Casimir bounds for Cr₁₀ as a 10-site fragment of the square lattice

All 10 sites are Cr³⁺ (s = 3/2). H = Σ J Sᵢ·Sⱼ over 11 bonds (model values, cm⁻¹):
J = 10 on 1–2, 2–5, 3–4, 4–5, 4–7, 6–7, 6–9, 7–8, 9–10
J = 8 on 3–6, 5–8
Bound E₀, the lowest of its 1,048,576 energies, by splitting H into solvable pieces.

Bounds are rounded outwards (lower ones down, upper ones up). Gaps, the slack and its shares come from the printed numbers.

If H is a sum of pieces, E₀ is at least the sum of their lowest eigenvalues. S(A) sums the spins on the sites A, so S(A)² = Σ s(s+1) + 2Σ Sᵢ·Sⱼ. Two such spins of sizes a and b, coupled to c (written a ⊗ b → c), have S(A)·S(B) = [c(c+1) − a(a+1) − b(b+1)]/2. Images are under (1 10)(2 9)(3 8)(4 7)(5 6).

Minimizing each bond, E₀ ≥ −9×10×(3/2)×(3/2 + 1) − 2×8×(3/2)×(3/2 + 1) = −397.5. That would need S₄·S(3,5,7) = −3×3.75 = −11.25, below its minimum −8.25.

A star is a site with some of its neighbours. A linear program shares the couplings among stars:
  5 S₄·S(3,5,7) ≥ −5×(3/2)×(9/2 + 1) = −41.25; likewise S₇·S(4,6,8)
  10 S₂·S(1,5) ≥ −10×(3/2)×(3 + 1) = −60; likewise S₉·S(6,10)
  4 S₃·S(4,6) ≥ −4×(3/2)×(3 + 1) = −24; likewise S₈·S(5,7)
  S₄·S(3,5) ≥ −(3/2)×(3 + 1) = −6; likewise S₇·S(6,8)
  4 S₅·S(4,8) ≥ −4×(3/2)×(3 + 1) = −24; likewise S₆·S(3,7)
Pairs in several pieces get their full J: 5 + 4 + 1 = 10 on 3–4, 4–5; 2×4 = 8 on 3–6; 2×5 = 10 on 4–7 (and pairs equivalent by symmetry). So E₀ ≥ −2×41.25 − 2×60 − 2×24 − 2×6 − 2×24 = −310.5. Bicliques such as S(3,7)·S(4,6) gain nothing.

Any state's mean energy bounds E₀ from above. A collinear state with 2, 4, 6, 8, 10 down satisfies every bond and gives −9×22.5 − 2×18 = −238.5. In a coupled state Sᵢ acts as gᵢS(A) (projection theorem), with g = 1 at first. Joining A to B adds the energy K times the product S(A)·S(B), where K = Σ J gᵢgⱼ over the bonds between them:
  Align S(1,5) to 3: g = 1/2.
  Align S(3,7) to 3: g = 1/2.
  Align S(4,8) to 3: g = 1/2.
  Align S(6,10) to 3: g = 1/2.
  S(6,10) with S₉, 3 ⊗ 3/2 → 3/2: product (3.75 − 12 − 3.75)/2 = −6, K = 2×10×(1/2) = 10, energy −60; g scales by (12 − 6)/3.75 = 8/5 and −3/5.
  S(1,5) with S₂, 3 ⊗ 3/2 → 3/2: product (3.75 − 12 − 3.75)/2 = −6, K = 2×10×(1/2) = 10, energy −60; g scales by (12 − 6)/3.75 = 8/5 and −3/5.
  S(4,8) with S(6,9,10), 3 ⊗ 3/2 → 9/2: product (24.75 − 12 − 3.75)/2 = 4.5, K = 0, energy 0; g scales by (12 + 4.5)/24.75 = 2/3 and 1/3.
  S(1,2,5) with S(3,7), 3/2 ⊗ 3 → 9/2: product (24.75 − 3.75 − 12)/2 = 4.5, K = 0, energy 0; g scales by (3.75 + 4.5)/24.75 = 1/3 and 2/3.
  S(1,2,3,5,7) with S(4,6,8,9,10), 9/2 ⊗ 9/2 → 0: product (0 − 24.75 − 24.75)/2 = −24.75, K = 3×10×(1/3)×(1/3) + 2×8×(4/15)×(1/3) + 2×10×(4/15)×(1/3) = 98/15, energy −161.7.
So E₀ ≤ −2×60 − 161.7 = −281.7, with S = 0.

method | certified E₀ | relative gap to −293.59
11 bonds | ≥ −397.50 | 35%
+ 20 stars | ≥ −310.50 | 5.8%
+ 2 bicliques | ≥ −310.50 | 5.8%
+ mixtures of S(A)², S(B)², S(A)·S(B) (0.4 s) | ≥ −310.50 | 5.8%
SDP, ⟨O†O⟩ ≥ 0 for O linear in the spins (25 moments, <0.1 s) | ≥ −397.51 | 35%
SDP, O quadratic (560 moments, 0.3 s) | ≥ −294.76 | 0.40%
collinear | ≤ −238.50 | 19%
coupled | ≤ −281.70 | 4.0%
matrix-product state (80 multiplets kept, S = 0, 0.5 s) | ≤ −293.59 | 0

Uncertified ⟨Sᵢ·Sⱼ⟩, averaged over images, in the matrix-product state (coupled state in brackets): −3.28 (−3.00) on 1–2, −2.51 (−3.00) on 2–5, −2.82 (−2.75) on 3–4, −2.75 (−2.20) on 3–6, −2.58 (−2.20) on 4–5, −2.59 (−2.75) on 4–7. The last split's slack, −293.59 + 310.5 = 16.91, divides among its pieces by how far their means in that state (from unrounded correlations) exceed their minima:
piece | mean | minimum | share with images
4 S₅·S(4,8) | −21.3 | −24 | 32%
10 S₂·S(1,5) | −57.88 | −60 | 25%
4 S₃·S(4,6) | −22.28 | −24 | 20%
5 S₄·S(3,5,7) | −39.94 | −41.25 | 15%
S₄·S(3,5) | −5.40 | −6 | 7%
Rounding makes the shares total 99%.